Ground state of a quantum graph with one independent loop and six Dirichlet ends

The wires are AB, AC, AE, BE, CD, DF, EH, FG, GI, IJ, BO, CO, DO, FO, GO, IO of length 1. On each, the Hamiltonian is −d²/dx². At an end marked O, ψ = 0. At the vertices A to J, ψ is continuous and its outgoing slopes add up to zero. Bound the lowest level λ₁.

Bounds are rounded outwards (lower ones down, upper ones up), and the tabulated energies are rounded up. Gaps come from the printed bounds.

The total length is 16, and cutting EH or IJ would isolate a part from O, so rearrangement onto an interval with one free end gives λ₁ ≥ π²/1024 ≥ 0.00963.

The torsion function w solves −w″ = 1. Its vertex values, named after the vertices, obey Σ(own − neighbour's)/ℓ = Σℓ/2, summed over a vertex's wires, of lengths ℓ:

6A − 2B − 2C − 2E = 3
−2A + 6B − 2E = 3
−2A + 6C − 2D = 3
−2C + 6D − 2F = 3
−2A − 2B + 6E − 2H = 3
−2D + 6F − 2G = 3
−2F + 6G − 2I = 3
−2E + 2H = 1
−2G + 6I − 2J = 3
−2I + 2J = 1

So (A, B, C, D, E, F, G, H, I, J) = (2195, 1859, 1344, 1024, 2569, 915, 908, 2840, 996, 1267)/542.

wire | ℓ | w, with x from the first end | maximum | ∫w | ∫w²
AB | 1 | 2195/542 − 65x/542 − x²/2 | 4.050 at A | 3.8232 | 14.650
AC | 1 | 2195/542 − 290x/271 − x²/2 | 4.050 at A | 3.3481 | 11.417
AE | 1 | 2195/542 + 645x/542 − x²/2 | 4.740 at E | 4.4782 | 20.095
BE | 1 | 1859/542 + 981x/542 − x²/2 | 4.740 at E | 4.1682 | 17.518
CD | 1 | 672/271 − 49x/542 − x²/2 | 2.480 at C | 2.2678 | 5.174
DF | 1 | 512/271 + 81x/271 − x²/2 | 1.934 at x = 81/271 | 1.8721 | 3.509
EH | 1 | 2569/542 + x − x²/2 | 5.240 at H | 5.0732 | 25.759
FG | 1 | 915/542 + 132x/271 − x²/2 | 1.807 at x = 132/271 | 1.7651 | 3.117
GI | 1 | 454/271 + 359x/542 − x²/2 | 1.895 at x = 359/542 | 1.8398 | 3.388
IJ | 1 | 498/271 + x − x²/2 | 2.338 at J | 2.1710 | 4.735
BO | 1 | 1859/542 − 794x/271 − x²/2 | 3.430 at B | 1.7983 | 4.216
CO | 1 | 672/271 − 1073x/542 − x²/2 | 2.480 at C | 1.3232 | 2.265
DO | 1 | 512/271 − 753x/542 − x²/2 | 1.889 at D | 1.0280 | 1.356
FO | 1 | 915/542 − 322x/271 − x²/2 | 1.688 at F | 0.9274 | 1.099
GO | 1 | 454/271 − 637x/542 − x²/2 | 1.675 at G | 0.9210 | 1.083
IO | 1 | 498/271 − 725x/542 − x²/2 | 1.838 at I | 1.0022 | 1.287

For a positive function, the least value of −w″/w is a lower bound (Barta), so λ₁ ≥ 1/max w ≥ 0.1908. As a trial state, w gives λ₁ ≤ ∫w/∫w² ≈ 37.807/120.67, at most 0.3134.

Grounding one more vertex (ψ = 0 there) gives a lowest level of at most λ₂. The new torsion function peaks at 2.292 for A, 67/29 for B, 4 for C, 92/19 for D, 2.307 for E, 250/49 for F, 83/16 for G, 2.431 for H, 5.218 for I and 5.229 for J. With A grounded it has B = 1, C = 83/89, D = 231/178, E = 3/2, F = 130/89, G = 141/89, H = 2, I = 319/178, J = 204/89 and peaks at J, so Barta gives λ₂ ≥ 0.436.

The energy of w is 37.807/120.67 ≈ 0.31331, and its variance is 16/120.67 − 0.31331² ≈ 0.03443. Temple's bound is 0.31331 − 0.03443/(0.436 − 0.31331), so λ₁ ≥ 0.0326, no better than Barta's 0.1908. Each further step solves −v″ = w and replaces w by v. The table gives its energy and variance, and Temple's bound both with λ₂ ≥ 0.436 and with λ₂ ≥ 0.624, which an exact count of levels proves.

step | upper | variance | lower, with 0.436 | with 0.624 | smaller gap/upper | time so far
1 | 0.31331 | 0.03443 | 0.0326 | 0.2024 | 35% | <1 ms
2 | 0.2720 | 0.00329 | 0.2519 | 0.2626 | 3.5% | 2 ms
3 | 0.264832 | 0.000554 | 0.2615 | 0.2632 | 0.62% | 5 ms
4 | 0.263596 | 9.6×10⁻⁵ | 0.26303 | 0.26332 | 0.10% | 7 ms